Bounds on ground-state correlations in the Kondo lattice model on the dimerized chain at n = 1

Spin-½ electrons move on an infinite one-dimensional lattice with sites A and B in each cell. Each site i also has a localized spin ½, labelled i′. Each cell's bonds, with the far end's cell offset in brackets, are of two types:
  α (strong): A–B, with t = 1
  β (weak): B–A(1), with t = 0.3
Each site has two bonds.

  H = −Σ_bonds t T_ij + Σ_sites J_K S_i·S_i′,

with T_ij = Σ_σ (c†_iσ c_jσ + h.c.), q_i = n_i − 1 and S_i the spin at i. Here J_K = −4. There is n = 1 electron per site, and e is the ground-state energy per site. What can be proved about ⟨S(A0)·S(A0′)⟩ and ⟨T(A0,B0)⟩ and about other local means, in any ground state averaged over the translations and point symmetries of H? Sites are named by position, so B1 is site B of cell 1.

Bounds and proved ranges are rounded outwards (lower ends down, upper ends up). Percentages and ratios come from the printed numbers.

Averaging also over spin rotations and the particle–hole symmetry changes none of the means bounded here. The state's expectation values (moments) have the given density, and obey four more kinds of constraint. Minimizing and maximizing a mean over all symmetric moments that do so is a semidefinite program, whose dual certifies the range.

Positivity: ⟨O†O⟩ ≥ 0 for every O on one bond, and for all linear combinations of the following. Operators are taken from windows: those of radius 0 to 4, counted in bonds, around the sites B0 A1 hold 2, 4, 6, 8 and 10 sites. The largest supplies c_i; {b_i, S_i′ c_i}. That of radius 2 supplies S_i; {n_i, n_i², S_i S_i′}; c_i c_i; c†_i c_j; c_i c_j; q_i c_j; S_i c_j; c†_i c_j c_j; S_i S_j. Here a pair i, j is a bond; b_iσ = (2n_i,−σ − 1)c_iσ. Adjoints and all spin components are included, and an index may be primed. These involve 792 moments and give e ≥ −1.53143.

Energy: a ground state lies below every trial state. Uncorrelated sites, filled at random so as to minimize just the on-site terms, have energy −1. A Fermi sea among frozen local spins (hardly any net spin) gives e ≤ −1.43808. Matrix-product states of bond dimension 16 and 40 give e ≤ −1.52966 and −1.52971. So the moments' energy is held below −1.52971.

Stationarity: ⟨[H, O]⟩ = 0 for every number-conserving O. A search among O of low degree gave 25 independent equations with no new moments, raising the bound to −1.53127.

Stability: the state is a ground state of H − μN for some chemical potential μ, so ⟨O†[H − μN, O]⟩ ≥ 0. This is imposed for linear combinations of one-site operators from the window of radius 2. Particle–hole symmetry allows μ = 0, so they may add or remove particles. For Hermitian O it is the sum rule ⟨[O, [H, O]]⟩ ≥ 0:
  O = q(A1) gives ⟨T(A1,B1)⟩ + 0.3⟨T(B0,A1)⟩ ≥ 0;
  O = Sᶻ(A1) gives (8/3)⟨S(A1)·S(A1′)⟩ + 0.25⟨T(A1,B1)⟩ + 0.075⟨T(B0,A1)⟩ ≥ 0.

The table has the proved ranges as constraints are added, and then as some are weakened again.
constraints | ⟨S(A0)·S(A0′)⟩ | ⟨T(A0,B0)⟩ | seconds
single bonds and energy | 0.0613 to 0.2304 | 0.9359 to 1.9756 | 0.1
positivity and energy | 0.1729 to 0.1872 | 1.4866 to 1.6046 | 3
+ stationarity | 0.1791 to 0.1809 | 1.5315 to 1.5592 | 3
+ stability | 0.1791 to 0.1809 | 1.5315 to 1.5592 | 3
all four, with the mean-field ceiling −1.43808 | 0.1564 to 0.1944 | 1.1799 to 1.5755 | 3
no energy ceiling | 0.1481 to 0.2393 | 0.1049 to 1.5755 | 3
no energy ceiling and no stability | −0.7254 to 0.2500 | −1.5013 to 1.5773 | 2
For ⟨T(A0,B0)⟩, stationarity narrows the range by 77%. With no ceiling it is 53 times as wide, and there stability cuts 52% of the range.

With all constraints, and P_ij = c†_i↑ c†_i↓ c_j↓ c_j↑ + h.c., the proved ranges are these, beside uncertified values.
mean | bonds apart | proved range | best trial state | mean field
⟨q(A0)²⟩ | 0 | 0.2623 to 0.2706 | 0.2651 | 0.2530
⟨T(A0,B0)⟩ | 1 | 1.5315 to 1.5592 | 1.5548 | 1.3748
⟨T(B0,A1)⟩ | 1 | 0.197 to 0.283 | 0.211 | 0.318
⟨S(A0)·S(A0′)⟩ | 0 | 0.1791 to 0.1809 | 0.1801 | 0.1757
⟨S(A0′)·S(B0′)⟩ | 1 | −0.607 to −0.565 | −0.604 | −0.250
⟨S(B0′)·S(A1′)⟩ | 1 | −0.186 to 0.081 | −0.023 | −0.250
⟨S(B0)·S(A1)⟩ | 1 | −0.072 to 0.013 | −0.014 | −0.133
⟨S(A0)·S(B0)⟩ | 1 | −0.404 to −0.391 | −0.401 | −0.301
⟨S(A0′)·S(A1′)⟩ | 2 | −0.091 to 0.170 | 0.023 | 0.250
⟨S(A0)·S(A1)⟩ | 2 | −0.036 to 0.072 | 0.011 | 0.124
⟨q(A0) q(B0)⟩ | 1 | −0.2570 to −0.2471 | −0.2542 | −0.2363
⟨q(B0) q(A1)⟩ | 1 | −0.028 to 0.013 | −0.006 | −0.013
⟨q(A0) q(A1)⟩ | 2 | −0.025 to 0.021 | −0.001 | −0.001
⟨q(B0) q(A2)⟩ | 3 | −0.041 to 0.041 | −0.00002 | −0.00005
⟨P(B0,A1)⟩ | 1 | −0.008 to 0.023 | 0.006 | 0.013
⟨P(A0,B0)⟩ | 1 | 0.2478 to 0.2564 | 0.2542 | 0.2363

The sign of the spin correlation is antiferromagnetic for ⟨S(A0′)·S(B0′)⟩ and ⟨S(A0)·S(B0)⟩, and ferromagnetic for ⟨S(A0)·S(A0′)⟩, and left open for ⟨S(B0′)·S(A1′)⟩, ⟨S(B0)·S(A1)⟩, ⟨S(A0′)·S(A1′)⟩ and ⟨S(A0)·S(A1)⟩. The ranges prove, for instance, ⟨T(A0,B0)⟩ > ⟨T(B0,A1)⟩, ⟨S(B0′)·S(A1′)⟩ > ⟨S(A0′)·S(B0′)⟩, ⟨S(B0′)·S(A1′)⟩ > ⟨S(A0)·S(B0)⟩ and ⟨S(B0)·S(A1)⟩ > ⟨S(A0′)·S(B0′)⟩. They exclude the mean-field value of 12 of these means. The energy itself is known to 0.29% of the 0.52971 gained over the uncorrelated sites: −1.53127 ≤ e ≤ −1.52971.